The transverse-field Ising model on a 10-site fragment of the face-centred cubic lattice, at Γ = 2

With Pauli matrices on 10 sites, H = C − Γ Σ Xᵢ and C = Σ J ZᵢZⱼ over 22 bonds:
J = 2 on 1–5, 2–5, 2–7, 4–5, 4–9, 6–7, 6–9, 6–10
J = 1 on 1–2, 1–3, 1–4, 2–6, 3–5, 4–6, 5–7, 5–9, 6–8, 7–10, 8–10, 9–10
J = −1 on 2–4, 7–9
Bound the lowest energy E₀.

Bounds are rounded outwards (lower ones down, upper ones up), and the values g(b) are rounded down before they are summed. Errors come from the printed bounds.

C is least, −14, in 4 configurations, such as {1,5,7,8,9} down, which frustrates 1–5, 2–6, 4–6, 5–7, 5–9, 6–10. So −14 − 10×2 = −34 ≤ E₀ ≤ −20, the energy with every X = 1. Give each site half of its bonds' energy, of size at most ½Σ|J|. Xᵢ anticommutes with that, so E₀ ≥ −2×√(2² + 1²) − 2×√(2² + 2.5²) − 4×√(2² + 3.5²) − 2×√(2² + 4.5²) ≥ −36.849. That ignores frustration. Sharing out only 0.3C, and bounding the rest by C's minimum, E₀ ≥ −0.7×14 − 2×√(2² + 0.3²) − 2×√(2² + 0.75²) − 4×√(2² + 1.05²) − 2×√(2² + 1.35²) ≥ −31.979.

No off-diagonal element is positive, so E₀ ≥ min Hψ/ψ over configurations, for any ψ > 0 (Barta). Take ψ = r^(C/2) with r = 0.842. If flipping site i raises C by 2bᵢ, then Hψ/ψ = Σ g(bᵢ) with g(b) = −b/2 − 2×0.842ᵇ, which is at least −4.926 at b = 9, −4.101 at 7, −3.347 at 5, −2.694 at 3, −2.418 at 2, −2.184 at 1, −2 at 0, −1.876 at −1, −1.822 at −2, −1.851 at −3, −2.226 at −5, −3.166 at −7, −4.903 at −9. The worst configuration at 7 of the 19 values of C:
C | configurations | down spins of the worst | Hψ/ψ
−14 | 4 | {1,5,7,8,9} | 4g(5) + 2g(2) + 4g(1) ≥ −26.96
−12 | 24 | {1,7,8,9} | 2g(7) + g(5) + g(2) + 4g(1) + g(0) + g(−1) ≥ −26.579
−10 | 64 | {5,6} | 2g(9) + 4g(1) + 2g(0) + 2g(−1) ≥ −26.34
−2 | 96 | {2,3,4} | 2g(7) + g(2) + 2g(1) + 2g(−1) + g(−2) + 2g(−5) ≥ −25.014
4 | 56 | {3,6} | g(9) + g(2) + g(0) + 3g(−1) + 3g(−3) + g(−7) ≥ −23.691
10 | 38 | {1,3,5} | g(3) + 2g(1) + g(−1) + 2g(−2) + 2g(−3) + g(−5) + g(−9) ≥ −23.413
26 | 2 | {} | 2g(−2) + 6g(−5) + 2g(−9) ≥ −26.806
The other 12 values of C give at least −25.367, so Barta's bound is E₀ ≥ −26.96.

The eigenvector certifies −24.35625 ≤ E₀ ≤ −24.35624. It has mean X ≈ 0.83, and weight ≈ 0.058 on the 4 minima of C. Optimized Barta and Rayleigh bounds, with sizes counted after symmetry, and errors from that upper end relative to the 4.35624 that it gains below −20:
  log ψ ∝ C (1 parameter): −26.945 (59%) and −24.176 (4.1%)
  a weight per bond (8 parameters): −25.577 (28%) and −24.259 (2.2%)
  + ZᵢZⱼ at distance 2 (14 parameters): −24.829 (11%) and −24.346 (0.24%)
  + all ZᵢZⱼ (18 parameters): −24.781 (9.8%) and −24.3478 (0.19%)
  + any function of each bᵢ (33 parameters): −24.472 (2.7%) and −24.3549 (0.031%)
Minimizing ⟨H⟩ subject only to ⟨O†O⟩ ≥ 0 needs no enumeration. It gives −25.074 (16%; 58 moments) with O spanned by 1 and single Paulis, −25.074 (16%; 151 moments) with bond ZZ too and −24.373 (0.38%; 1032 moments, 0.9 s) with all bond strings.

The two simple lower bounds at other fields, each retuned, with wC shared out among the sites and the rest bounded by C's minimum:
Γ | w | anticommutation ≥ | r | Barta ≥ | E₀ ≤
0.25 | 0.05 | −16.27 | 0.645 | −14.97 | −14.18
1 | 0.15 | −22.99 | 0.773 | −19.40 | −16.99
3 | 0.45 | −40.97 | 0.8785 | −35.46 | −33.14
10 | 1 | −105.03 | 0.9543 | −102.26 | −101.07